Five s and d bosons between the U(5), O(6) and SU(3) limits: the lowest L = 0 level

In the interacting boson model of a nucleus, five bosons occupy one s and five d states. With n_d the number of d bosons, d̃_m = (−1)^m d_(−m) and T_k = [d† × d̃] coupled to rank k,
H = 10 n_d − Q·Q − n_d², Q = d†s + s†d̃ − 0.6 (√7/2) T₂,
in units of the quadrupole strength. Bound E, the lowest energy with angular momentum L = 0.

After allowing for any numerical error, bounds are rounded outwards (lower ones down, upper ones up), and gaps come from the printed numbers. In the pair matrices, diagonal elements are rounded down, and the others away from zero.

Q = 0.4 Q′ + 0.6 Q″ mixes generators of O(6) and SU(3), so Q·Q = 0.4 Q′·Q′ + 0.6 Q″·Q″ − 0.42 T₂·T₂. In the labels σ of O(6) and τ of O(5), Q′·Q′ = σ(σ + 4) − τ(τ + 3), while Q″·Q″ = C/2 − 3L(L + 1)/8 with the SU(3) Casimir C = λ² + μ² + λμ + 3λ + 3μ, and T₂·T₂ = [4n_d(n_d + 5) − 4τ(τ + 3) + L(L + 1)]/14. So at L = 0, H = f − 0.4 σ(σ + 4) − 0.3 C, with f = 10.6 n_d − 0.88 n_d² + 0.28 τ(τ + 3), and E is at least the sum of the parts' minima. This L allows τ = 0, 3 with n_d = τ, τ + 2, …, and f is least at n_d = 0, τ = 0. With σ ≤ 5 and C ≤ 10·13 (at λ = 10, μ = 0), E ≥ 0 − 18 − 39 ≥ −57.00. The first two parts both conserve τ, and together are tridiagonal in n_d, since σ(σ + 4) = 5·9 − P†P with P = d̃·d̃ − s². At τ = 0 the diagonal is (−10, 6.08, 21.52) and the off-diagonal −0.4·(√200, √168), with no eigenvalue below −11.87. Next, τ = 3 has none below 11.26. So E ≥ −11.87 − 39 ≥ −50.87.

H is also a sum over 10 pairs, once one-body terms are shared among 4 partners. On the pair states (s², d²) of spin 0, (sd, d²) of spin 2 and d² of spin 4, the pair Hamiltonian, rounded so that its lowest eigenvalues can only fall, is [−2.5, −4.4722; −4.4722, 0.425], [−1.4075, 2.245; 2.245, 1.955] and 1.325, with lowest eigenvalues ≥ −5.7428, −2.5311 and 1.325. So E ≥ 10·(−5.7428) ≥ −57.43. Fixing ⟨L·L⟩ = 0 gives −45.47. That optimum is no state, since its unrounded moments give ⟨|d†s − s†d̃|²⟩ ≈ −10 and ⟨T₃·T₃⟩ ≈ −2.1.

Squares of one-body operators can't be negative, so they can be subtracted from H first, as can any multiple of L·L, which vanishes in this sector. The best choice, rounded, is O₁†·O₁ + 0.445 L·L, with O₁ = −0.38 d†s + 0.87 s†d̃ + 0.15 (√7/2) T₂. The pair matrices become [−2.861, −2.9937; −2.9937, 3.9531], [−3.3559, 2.1075; 2.1075, 2.9087] and −3.9907, with lowest eigenvalues ≥ −3.9894, −3.9989 and −3.9907. So E ≥ 10·(−3.9989) ≥ −39.99. Unrounded, the bound is −39.93. Reoptimized, it falls to −42.18 without the squares of rank 2, while any other one kind can be left out to these digits.

The lowest L = 0 states of the three symmetry limits, and diagonalization (30 states), give upper bounds. The relaxations' moments are uncertified.
source | bound on E | ⟨n_d⟩ | ⟨n_d²⟩ | ⟨Q·Q⟩
U(5) vibrator | ≤ −24.99 | 0 | 0 | 25.00
O(6) γ-soft rotor | ≤ −34.94 | 1.67 | 4.33 | 47.28
SU(3) rotor | ≤ −31.71 | 2.96 | 10.16 | 51.18
diagonalization | ≤ −38.89 | 1.35 | 3.56 | 48.84
with squares (30 ms) | ≥ −39.93 | 1.45 | 4.23 | 50.18
pairs and L·L (20 ms) | ≥ −45.47 | 1.38 | 6.89 | 52.35
So −39.93 ≤ E ≤ −38.89, with the lower bound from the unrounded squares, which aren't printed. Relative to the quadrupole energy 48.84, the gaps are 37% for the separate Casimirs, 25% for the tridiagonal bound, 13% for pairs with ⟨L·L⟩ fixed and 2.1% with squares.

Two lower bounds and the upper bound, for even L up to 8:
L | tridiagonal | with squares | E ≤
0 | −50.87 | −39.93 | −38.89
2 | −41.42 | −37.25 | −33.58
4 | −30.07 | −30.95 | −25.08
6 | −17.03 | −20.97 | −14.06
8 | −2.48 | −7.00 | −1.08
E(2) − E(0) lies between 1.64 and 6.35, and the ratio [E(4) − E(0)]/[E(2) − E(0)] between 1.55 and 8.43.